Density-matrix bounds for H₂BSeH as the B–Se bond stretches, (8e, 7o)

The model geometry is planar Cs, with these bond lengths in Å: B–Se 1.90; B–H1 1.20; B–H2 1.20; Se–H3 1.47. Angles: H1–B–Se 116°, H2–B–Se 121°, H3–Se–B 98°. Dihedral: H1–B–Se–H3 180°. From there B–Se is set to r = 1.6, 1.9, 2.3, 2.8, 3.2, 3.8 and 4.8 Å, the pieces moving rigidly. At each point H is the Coulomb Hamiltonian of 8 electrons in the 7 natural orbitals of a ¹A′ CASSCF/cc-pVDZ solution, with 17 inner orbitals (13 a′, 4 a″) kept full. This finite model is defined by its integrals in double precision, and its lower bounds say nothing about the continuum.

Orbitals at 1.9 Å (Cs labels; main atomic weights):
1 (a′): σ(B–Se); Se 4s 69%, Se 4p 15%
2 (a′): σ(B–H2); H2 1s 48%, B 2p 33%
3 (a″): π(B–Se); Se 4p 86%, B 2p 14%
4 (a′): σ(B–Se); Se 4p 67%, B 2p 21%
5 (a″): π*(B–Se); B 2p 57%, Se 4p 11%, non-valence 32%
6 (a′): σ*(B–Se); Se 4p 29%, B 2s 24%, B 2p 19%, non-valence 16%
7 (a′): σ*(B–H2); H2 1s 44%, B 2p 35%, non-valence 10%

E(r) is H's lowest singlet eigenvalue, in millihartree (mEh) from −2426.249 hartree. The correlation energy will mean its depth below the restricted Hartree–Fock solution of H that is reached from Φ, the closed-shell determinant of these orbitals with most weight in that state. How do the lower bounds hold up along this path, and do MP2 or coupled cluster fall below them?

Energy bounds are rounded outwards (lower ones down, upper ones up), and MP2, CCSD and CCSD(T) energies towards E. The bounds' gaps, and the percentages that follow, come from the printed numbers.

⟨H⟩ is linear in the one- and two-electron density matrices (the moments), so its minimum under conditions that every state obeys is a lower bound, here certified in interval arithmetic. The minimizing moments are called the optimum. With annihilators a, occupations n = a†a and their total N, ⟨B†B⟩ ≥ 0 for any linear combination B of monomials aa (D), a†a† (Q) or a†a (G). For aaa (T1) or a†aa (T2), the three-electron terms cancel in ⟨B†B + BB†⟩ ≥ 0. The moments are spin-invariant, and obey the sum rules ⟨X(N − 8)⟩ = ⟨XS_z⟩ = 0 for X = 1 or a†a.

Full CI gives the trial state Ψ (¹A′), which is numerically exact, so the gaps below are the lower bounds' own slack.
r | natural occupations | weight of Φ | correlation energy | E ≤
1.6 Å | 2.00 1.98 1.98 1.98 0.03 0.02 0.02 | 0.97 | 46.9 | 17.299
1.9 Å | 2.00 1.98 1.98 1.97 0.03 0.03 0.02 | 0.97 | 47.6 | −47.858
2.3 Å | 2.00 1.98 1.98 1.95 0.05 0.02 0.02 | 0.96 | 49.6 | −18.951
2.8 Å | 2.00 1.99 1.98 1.88 0.12 0.02 0.01 | 0.93 | 57.8 | 38.599
3.2 Å | 1.99 1.99 1.98 1.74 0.27 0.02 0.01 | 0.85 | 74.8 | 69.523
3.8 Å | 1.99 1.99 1.98 1.44 0.57 0.02 0.01 | 0.71 | 110 | 91.502
4.8 Å | 1.99 1.99 1.98 1.13 0.88 0.02 0.01 | 0.55 | 161 | 98.974

Lower bounds, with each gap as a share of the correlation energy:
r | DQ | DQG | DQG+T1 | DQG+T1+T2
1.6 Å | −106.0 (263%) | 13.17 (8.8%) | 16.126 (2.5%) | 17.223 (0.16%)
1.9 Å | −170.5 (258%) | −51.47 (7.6%) | −49.006 (2.4%) | −47.942 (0.18%)
2.3 Å | −131.6 (227%) | −22.03 (6.2%) | −20.041 (2.2%) | −19.018 (0.14%)
2.8 Å | −36.8 (130%) | 35.24 (5.8%) | 37.545 (1.8%) | 38.564 (0.061%)
3.2 Å | −16.0 (114%) | 65.84 (4.9%) | 68.442 (1.4%) | 69.494 (0.039%)
3.8 Å | −84.3 (160%) | 87.64 (3.5%) | 90.714 (0.72%) | 91.476 (0.024%)
4.8 Å | −222 (199%) | 94.54 (2.8%) | 97.712 (0.78%) | 98.949 (0.016%)
mean seconds | 0.08 | 0.2 | 0.3 | 2.0

Next is the DQG optimum, uncertified. An eigenvalue is the least value of a condition's mean square over B with coefficients of norm 1 (– if above −10⁻⁵). At 4.8 Å another singlet is so close that the optimum may resemble a mixture of states.
r | DQG gap | largest difference from Ψ's occupations | T1 eigenvalue | T2 eigenvalue | gap closed by T1
1.6 Å | 4.129 | 0.0031 | −0.0040 | −0.0052 | 72%
1.9 Å | 3.612 | 0.0034 | −0.0040 | −0.0060 | 68%
2.3 Å | 3.079 | 0.0043 | −0.0040 | −0.0065 | 65%
2.8 Å | 3.359 | 0.0055 | −0.0032 | −0.0043 | 69%
3.2 Å | 3.683 | 0.0089 | −0.0029 | −0.0046 | 71%
3.8 Å | 3.862 | 0.042 | −0.0034 | −0.0050 | 80%
4.8 Å | 4.434 | 0.24 | −0.0036 | −0.0065 | 72%

At 1.9 Å, Ψ has the leading weights |2222000⟩ 0.965, |2211110⟩ 0.0094, |2022002⟩ 0.0053 (digits are occupations of that point's natural orbitals, in order). The DQG optimum violates T2, for example on orbitals 3 [π(B–Se)], 4 [σ(B–Se)], 5 [π*(B–Se)] and 6 [σ*(B–Se)]. Take B₁ = a†₅↓a₅↑a₄↑ and B₂ = a†₆↓a₅↑a₃↑ (braces are anticommutators).
rounded mean of | Ψ | DQG
{B₁†, B₁} = n₄↑n₅↑(1−n₅↓) + (1−n₄↑)(1−n₅↑)n₅↓ = n₅↓ + n₄↑n₅↑ − n₄↑n₅↓ − n₅↑n₅↓ | 0.0053 | 0.0033
{B₂†, B₂} = n₃↑n₅↑(1−n₆↓) + (1−n₃↑)(1−n₅↑)n₆↓ | 0.0032 | 0.0012
{B₁†, B₂} = −[n₅↑ + (1−n₅↑)]a†₄↑a†₆↓a₅↓a₃↑ = −a†₄↑a†₆↓a₅↓a₃↑ | 0.0033 | 0.0042
In the last column the cross term's size exceeds the Cauchy–Schwarz limit √(0.0033×0.0012) = 0.0020. For B = B₁ − B₂, ⟨B†B + BB†⟩ = 0.0033 + 0.0012 − 2×0.0042 = −0.0039, against 0.0019 in Ψ. Alone, this 2×2 block gives E ≥ −51.26, closing 5.8% of the gap.

That optimum also violates T1, for example on orbitals 2 [σ(B–H2)], 4 [σ(B–Se)], 6 [σ*(B–Se)] and 7 [σ*(B–H2)]. Take B₁ = a₇↑a₆↑a₄↑ and B₂ = a₇↑a₆↑a₂↑.
rounded mean of | Ψ | DQG
{B₁†, B₁} = n₄↑n₆↑n₇↑ + (1−n₄↑)(1−n₆↑)(1−n₇↑) = 1 − n₄↑ − n₆↑ − n₇↑ + n₄↑n₆↑ + n₄↑n₇↑ + n₆↑n₇↑ | 0.0023 | 0.0000
{B₂†, B₂} = n₂↑n₆↑n₇↑ + (1−n₂↑)(1−n₆↑)(1−n₇↑) | 0.0002 | −0.0003
{B₁†, B₂} = [n₆↑n₇↑ − (1−n₆↑)(1−n₇↑)]a†₄↑a₂↑ = −(1 − n₆↑ − n₇↑)a†₄↑a₂↑ | 0.0005 | 0.0012
The last column's −0.0003 for B₂ is already impossible, and the cross term makes it worse. For B = B₁ − B₂, ⟨B†B + BB†⟩ = 0.0000 − 0.0003 − 2×0.0012 = −0.0027, against 0.0015 in Ψ. Alone, this 2×2 block gives E ≥ −51.37, closing 2.8% of the gap.

At 4.8 Å, where the DQG gap is largest in mEh, Ψ has the leading weights |2222000⟩ 0.553, |2220200⟩ 0.431, |2202020⟩ 0.0041. The DQG optimum violates T2, for example on orbitals 2 [Se 4pπ] and 7 [outer Se d]. For B = a†₇↓a₇↑a₂↑, {B†, B} = n₂↑n₇↑(1−n₇↓) + (1−n₂↑)(1−n₇↑)n₇↓ = n₇↓ + n₂↑n₇↑ − n₂↑n₇↓ − n₇↑n₇↓ has the mean 0.0008 in Ψ, but −0.0015 in that optimum. Alone, this inequality gives E ≥ 94.79, closing 5.6% of the gap.

That optimum also violates T1, for example on orbitals 3 [σ(B–H2)], 5 [σ*(B–Se)] and 6 [σ*(B–H2)]. For B = a₆↑a₅↑a₃↑, {B†, B} = n₃↑n₅↑n₆↑ + (1−n₃↑)(1−n₅↑)(1−n₆↑) = 1 − n₃↑ − n₅↑ − n₆↑ + n₃↑n₅↑ + n₃↑n₆↑ + n₅↑n₆↑ has the rounded mean 0.000 in Ψ, but −0.002 in that optimum. Alone, this inequality gives E ≥ 94.60, closing 1.4% of the gap.

MP2, CCSD (iterated from the CISD amplitudes) and CCSD(T) are floating-point values for the same H, on the restricted Hartree–Fock solution that Φ relaxes to. A value below a lower bound is marked with the first rung that shows it. Unmarked values lie above E.
r | HOMO–LUMO gap (hartree) | MP2 | CCSD | CCSD(T)
1.6 Å | 0.68 | 27.9 | 17.60 | 17.392
1.9 Å | 0.65 | −37.0 | −47.44 | −47.748
2.3 Å | 0.58 | −6.7 | −18.31 | −18.806
2.8 Å | 0.41 | 58.4 | 39.40 | 38.81
3.2 Å | 0.33 | 100.9 | 71.01 | 69.77
3.8 Å | 0.23 | 142.2 | 94.1 | 91.18 < DQG+T1+T2
4.8 Å | 0.15 | 159.0 | 102.7 | 96.4 < DQG+T1
CCSD(T) is below this H's exact energy at 3.8 Å and 4.8 Å, at 4.8 Å by at least 98.949 − 96.4 = 2.549 mEh (1.6% of the correlation energy).

One point's lower bound and another's upper bound enclose E(4.8 Å) − E(1.9 Å), which the trial energies put at 146.832.
conditions | at least | at most | width over that
DQG | 94.54 − (−47.858) = 142.398 | 98.974 − (−51.47) = 150.444 | 5.5%
DQG+T1 | 97.712 − (−47.858) = 145.57 | 98.974 − (−49.006) = 147.98 | 1.6%
DQG+T1+T2 | 98.949 − (−47.858) = 146.807 | 98.974 − (−47.942) = 146.916 | 0.074%
DQG proves that 1.9 Å is the lowest of these points in this orbital space, whereas DQ cannot rule out 1.6 Å, 2.3 Å, 3.8 Å or 4.8 Å.